Moment hierarchy for the mixed-spin (1, 1/2) Heisenberg model on the pendant-spin Shastry–Sutherland lattice, J = (1, −1, 1)

Spins 1 (A sites) and 1/2 (B sites) sit on the infinite Shastry–Sutherland lattice with one extra site hanging from every site. Its 2D cell has eight sites (A1 to A4, B1 to B4), and A2(−1,0) is A2 shifted by (−1,0) cells. Each cell's 14 bonds form three symmetry classes:
class 1, J₁ = 1: A1–A2, A1–A2(−1,0), A1–A4, A1–A4(0,1), A2–A3, A2–A3(0,1), A3–A4, A3–A4(1,0) (making a connected net)
class 2, J₂ = −1: A1–A3(−1,1), A2–A4 (making dimers)
class 3, J₃ = 1: A1–B4, A2–B3, A3–B1, A4–B2 (to the pendant sites, making dimers)
H = Σ J Sᵢ·Sⱼ counts each bond once, with ħ = 1. Bound the ground-state energy per site, e.

Bounds and proved ranges are rounded outwards (lower ends down, upper ends up), and a tiny safety margin can shift even round values. Gaps and percentages come from the printed numbers.

Let c₁, c₂, c₃ be the means of ⟨S·S⟩ over each class. Then e = c₁ − 0.25 c₂ + 0.5 c₃. Squares give a first bound. Their four-spin terms cancel by S×S = iS, and an unbonded pair is given its extreme S·S.
Let S be A1's spin, and L₁ the sum over A2, A2(−1,0), A4, A4(0,1), L₂ the spin of A3(−1,1) and L₃ the spin of B4. For U = −3.3 S − 0.5 L₁ + 0.3 L₂ − L₃ + iS×(0.5 L₁ − 0.3 L₂ + L₃) and V = 3.3 + S·(0.5 L₁ − 0.3 L₂ + L₃),
  0 ≤ U†·U + V² = 32.67 + 9.15 S·L₁ − 6.21 S·L₂ + 16.8 S·L₃ + 0.75 L₁² − 0.9 L₁·L₂ + 3L₁·L₃ + 0.27 L₂² − 1.8 L₂·L₃ + 3L₃².
On average S·L₁ = 4c₁, S·L₂ = c₂, S·L₃ = c₃, L₁² ≤ 18 + 2c₂, L₁·L₂ ≥ −4 + 2c₁, L₁·L₃ ≤ 2, L₂² = 2, L₂·L₃ ≥ −1 and L₃² = 0.75, so 34.8 c₁ − 4.71 c₂ + 16.8 c₃ ≥ −60.36.
Multiplying by 0.02874 gives e ≥ −1.73475 + R, with the remainder R = −0.00016 c₁ − 0.11464 c₂ + 0.01717 c₃ (rounded away from zero). Since c₁ ≤ 1, c₂ ≤ 1 and c₃ ≥ −1, R ≥ −0.13197. So e ≥ −1.8668.

Any state bounds e from above. These repeat a unit along the given cell vectors, perhaps with commuting or disjoint gates on top, so that interval arithmetic can evaluate them on the infinite lattice.
optimized unit | repeated by | e ≤
eight unentangled spins | (1,0) (0,1) | −1.5 + 10⁻⁶
eight spins with 14 commuting gates exp(−iθSᶻSᶻ), one a bond, in local axes | (1,0) (0,1) | −1.6481
two 12-site clusters | (1,0) (0,3) | −1.6112
two 12-site clusters joined by four 3-site gates | (1,0) (0,3) | −1.6461

The matrix ⟨P†Q⟩ over any list of operators is positive semidefinite in every state. A ground state averaged over symmetries keeps its energy, so entries can be equated under translations and 8 point operations, and many vanish or coincide by spin symmetries and time reversal. Optimizing over the remaining entries, or moments, is a semidefinite program, whose dual certificate is verified in interval arithmetic. Lists are centred on A1 and B1, with 1 included, and reach is the sum of an operator's sites' distances from the centre, in bonds. For example, with A1, A2, A3(−1,1) as sites 0 to 2, the matrix's real part, summed over components, includes
P \ Q | S₀ | S₁ | S₂ | iS₀×S₁ | iS₀×S₂
S₀ | 2 | c₁ | c₂ | −c₁ | −c₂
S₁ | c₁ | 2 | ⟨S₁·S₂⟩ | c₁ | 0
S₂ | c₂ | ⟨S₁·S₂⟩ | 2 | 0 | c₂
iS₀×S₁ | −c₁ | c₁ | 0 | 4 − c₁ − ⟨(S₀·S₁)²⟩ | 2⟨S₁·S₂⟩ − Re⟨(S₀·S₁)(S₀·S₂)⟩
iS₀×S₂ | −c₂ | 0 | c₂ | 2⟨S₁·S₂⟩ − Re⟨(S₀·S₁)(S₀·S₂)⟩ | 4 − c₂ − ⟨(S₀·S₂)²⟩

rung | operators added (how many at each centre) | moments | e ≥ | relative gap to −1.6481 | uncertified c₁, c₂, c₃ | seconds
1 | Sᵢ to reach 1 (7+2) | 10 | −3.1124 | 89% | −2.00, 2.00, −1.22 | <0.1
2 | Sᵢ to reach 2 (23+7) | 44 | −3.1124 | 89% | −2.00, 2.00, −1.22 | <0.1
3 | Sᵢ·Sⱼ on bonds to reach 4 (37+9) | 155 | −3.0001 | 82% | −2.00, 2.00, −1.00 | <0.1
4 | Sᵢ×Sⱼ on bonds to reach 4 (37+9) | 350 | −1.7586 | 6.7% | −1.17, 0.96, −0.71 | 0.1
5 | rank-2 SᵢSⱼ on bonds to reach 4 (37+9) | 350 | −1.7586 | 6.7% | −1.17, 0.96, −0.71 | 0.2
6 | products of spins two steps apart to reach 2 (84+15) | 1210 | −1.7158 | 4.1% | −1.14, 0.94, −0.69 | 2
7 | three-spin products to reach 2 (60+0) | 1339 | −1.7125 | 3.9% | −1.14, 0.94, −0.68 | 2
8 | Sᵢ to reach 4 (87+50); Sᵢ×Sⱼ on bonds to reach 7 (132+71) | 4410 | −1.6928 | 2.7% | −1.12, 0.93, −0.67 | 34
Rank 2 is the symmetric traceless part of the tensor product, and pairs two steps apart get all three products. Three-spin products live on connected triples, as Sᵢ(Sⱼ·Sₖ) and Sᵢ·(Sⱼ×Sₖ). The levels of a bond require −c₂ ≥ −1, but rungs 1, 2 and 3 have −2.00, −2.00 and −2.00. Rung 4 has −0.96.

Starting from rung 7's −1.7125, each group of operators is either dropped or extended by one shell, and the extensions' gains were used to choose rung 8:
operators | e ≥ if dropped | next reach (how many) | moments | e ≥ if extended
Sᵢ | −1.7356 | 3 (50+23) | 1728 | −1.7018
Sᵢ·Sⱼ on bonds | −1.7161 | 5 (71+28) | 1677 | −1.7123
Sᵢ×Sⱼ on bonds | −1.7514 | 5 (71+28) | 2011 | −1.7032
rank-2 SᵢSⱼ on bonds | −1.7125 | 5 (71+28) | 2349 | −1.7125
products of spins two steps apart | −1.7230 | 3 (156+15) | 2030 | −1.7110
three-spin products | −1.7158 | 3 (140+20) | 2461 | −1.7101
Dropping Sᵢ×Sⱼ on bonds costs most, 0.0389 or 60% of that rung's gap. Of the extensions that were run, that of Sᵢ gains most, 0.0107 or 17% of that rung's gap. Adding Sᵢ·Sⱼ on bonds gained 0.1123 at first, but only 0.0036 of that is lost by dropping them now.

Rung 8 raises the −1.8668 worked out above to −1.6928, with a separate certificate that isn't printed. So −1.6928 ≤ e ≤ −1.6481, which is 0.1481 to 0.1928 below the unentangled state's −1.5. Quantum Monte Carlo on 800 sites at temperature 1/20 gives an uncertified −1.6757 ± 0.0003, 38% of the way from the lower bound to the upper. Minimizing and maximizing a mean under rung 7 and e ≤ −1.6481 bounds it too.
symmetry-averaged mean | rung 8, uncertified | best trial state | proved range
c₁ | −1.123 | −1.096 | −1.190 to −0.996
c₂ | 0.929 | 0.929 | ≥ 0.742
c₃ | −0.675 | −0.639 | −0.865 to −0.444
S·S on A1–A3(−1,0) (2 steps) | 0.910 | not run | ≥ 0.682
S·S on A1–B2 (2 steps) | 0.475 | not run | ≥ 0.310
S·S on A1–B1(−1,0) (3 steps) | −0.468 | not run | −0.684 to −0.168
S·S on A1–B1 (3 steps) | −0.466 | not run | not run
S·S on A1–B2(1,0) (4 steps) | 0.449 | not run | not run

At other values of J₂, rung 7 and a state with commuting gates, its repeating unit and angles chosen afresh for each row, give these bounds, beside the rung's uncertified means:
J₂ | e ≥ | e ≤ | relative gap | c₁ | c₂ | c₃ | S·S on A1–A3(−1,0)
−1.75 | −1.8902 | −1.8234 | 3.7% | −1.14 | 0.95 | −0.67 | 0.94
−1.5 | −1.8306 | −1.7647 | 3.7% | −1.14 | 0.95 | −0.67 | 0.94
−1.25 | −1.7714 | −1.7063 | 3.8% | −1.14 | 0.94 | −0.68 | 0.93
−0.75 | −1.6541 | −1.5902 | 4.0% | −1.13 | 0.93 | −0.69 | 0.92
−0.5 | −1.5962 | −1.5325 | 4.2% | −1.13 | 0.92 | −0.70 | 0.92
0 | −1.4826 | −1.4183 | 4.5% | −1.13 | 0.89 | −0.71 | 0.90